Grand potential of free fermions on the triangular lattice with two types of bond at T = 1/2

The infinite triangular lattice has sites A, B and C in each cell (r₁,r₂). With a bare letter meaning cell 0, the bonds of type 1 are the translates of A–B(−1,0), A–B(0,−1), A–C, A–C(0,−1), B–C and B–C(1,0); those of type 2 are the translates of A–B, A–C(1,−1) and B–C(1,−1). Spinless fermions hop with the one-particle matrix h, whose elements are −1 on type 1 and −2 on type 2, at zero chemical potential. With Boltzmann's constant 1, bound W = −T ln 2 − Ω, where Ω is the grand potential per site.

Bounds are rounded outwards (lower ones down, upper ones up), and the gaps between them come from the printed numbers.

Over h's eigenvalues ε, Ω = ⟨ε⟩/2 − T⟨ln 2cosh(ε/2T)⟩. So W is the mean of g(x) = (1/2) ln cosh(√x) over the spectrum of x = h². As a sum of T ln(1 + x/ν²) over Matsubara frequencies ν, g has derivatives of alternating sign. The largest absolute row sum of h is 8, so x ≤ 64.

Summing the squares in a row of hᵏ gives the diagonal of h²ᵏ.
h²: 2×2² + 4×1² = 12; h⁴: 12² + 2×5² + 2×4² + 8×3² + 4×2² + 2×1² = 316; h⁶: 2×46² + 4×33² + 32² + 4×15² + 6×14² + 6×10² + 8×5² + 6×2² = 12512.

For k = 0, 1, …, the moments mₖ = ⟨xᵏ⟩ begin 1, 12, 316, 12512, 592636, 30410592, 1629410336, 89760378272. The means of (64 − x)xᵏ begin 52, 452, 7712, 208132, 7518112, 316867552.

A Gauss, Radau or Lobatto rule replaces the spectrum by a few weighted nodes with the same moments up to order K, fixing none, one or both ends of x's range as nodes. The others are the roots of a polynomial that is orthogonal under the weight which vanishes at those ends. The rule integrates a Hermite interpolant of g, whose remainder has one sign, so rules with a node at 0 give lower bounds and the others upper bounds.
K = 1: Lobatto gives (13/16) g(0) + (3/16) g(64), so W ≥ 0.685.
   Gauss gives g(12), so W ≤ 1.386.
K = 2: Radau gives (43/79) g(0) + (36/79) g(79/3), so W ≥ 1.011.
   Radau gives (676/719) g(113/13) + (43/719) g(64) ≈ 1.0614 + 0.2185, so W ≤ 1.280.
K = 3: Lobatto gives 0.3986 g(0) + 0.5644 g(1928/113) + 0.03704 g(64) ≈ 0 + 0.970 + 0.135, so W ≥ 1.105.
   Gauss, from the roots of 43x² − 2180x + 12572, gives 0.8567 g(6.635) + 0.1433 g(44.06) ≈ 0.809 + 0.426, so W ≤ 1.235.
K = 4: Radau, from the roots of 449x² − 28195x + 274311, gives 0.2838 g(0) + 0.62889 g(12.036) + 0.087288 g(50.759) ≈ 0 + 0.87325 + 0.28069, so W ≥ 1.153.
   Radau, from the roots of 2459x² − 91713x + 432509, gives 0.7825 g(5.538) + 0.1940 g(31.76) + 0.02352 g(64) ≈ 0.6531 + 0.4794 + 0.0859, so W ≤ 1.219.
K = 5: Lobatto, from the roots of 432509x² − 22413408x + 183259379, gives 0.23312 g(0) + 0.64476 g(10.17) + 0.10626 g(41.65) + 0.015855 g(64) ≈ 0 + 0.805 + 0.306 + 0.058, so W ≥ 1.169.
   Gauss, from the roots of 108997x³ − 8650492x² + 158151103x − 528028228, gives 0.6593 g(4.292) + 0.27846 g(20.797) + 0.06226 g(54.28) ≈ 0.460 + 0.538 + 0.208, so W ≤ 1.206.

Gaps are relative to the last row's midpoint, W ≈ 1.19, and some odd K are skipped.
K | W ≥ | W ≤ | gap/W
6 | 1.177 | 1.199 | 1.8%
7 | 1.181 | 1.195 | 1.2%
8 | 1.1841 | 1.1918 | 0.65%
10 | 1.1864 | 1.1894 | 0.25%
12 | 1.1873 | 1.1885 | 0.10%
14 | 1.18768 | 1.18814 | 0.039%
16 | 1.18782 | 1.18801 | 0.016%
18 | 1.187878 | 1.187955 | 0.0065%
20 | 1.187901 | 1.187934 | 0.0028%
These rules and 20 exact moments took 0.3 s. The high-temperature series begins 3 − 79/6 + 6256/45 − 2518703/1260 ≈ −1870, with growing terms. At K = 8, knowing only x ≤ 128 gives W ≤ 1.1933, and having no ceiling W ≤ 1.1942, which multiply the gap by 1.2 and 1.3.

Now reverse the hopping's sign on the A–C(0,−1) bonds.
At A, h²: 2×2² + 4×1² = 12; h⁴: 12² + 2×5² + 4×3² + 4×2² + 6×1² = 252; h⁶: 2×40² + 29² + 2×25² + 20² + 2×13² + 11² + 10² + 4×8² + 7² + 6² + 3×5² + 4×4² + 3×3² + 8×2² + 3×1² = 6792.
At B, h²: 2×2² + 4×1² = 12; h⁴: 12² + 5² + 2×4² + 6×3² + 4×2² + 5×1² = 276; h⁶: 44² + 40² + 2×29² + 2×25² + 20² + 13² + 11² + 10² + 5×8² + 7² + 2×6² + 4×5² + 3×4² + 2×3² + 7×2² + 3×1² = 7896.
At C, h²: 2×2² + 4×1² = 12; h⁴: 12² + 5² + 2×4² + 4×3² + 4×2² + 7×1² = 260; h⁶: 44² + 40² + 29² + 2×25² + 20² + 13² + 2×10² + 5×8² + 2×7² + 6² + 3×5² + 3×4² + 3×3² + 7×2² + 4×1² = 7032.
The moments become 1, 12, 788/3, 7240, 229948, 8013432, …, first differing at m₂. With the same K for both models, it takes K = 9 to prove that this lowers Ω, by W ≥ 1.1909 against the old bound, W ≤ 1.1903.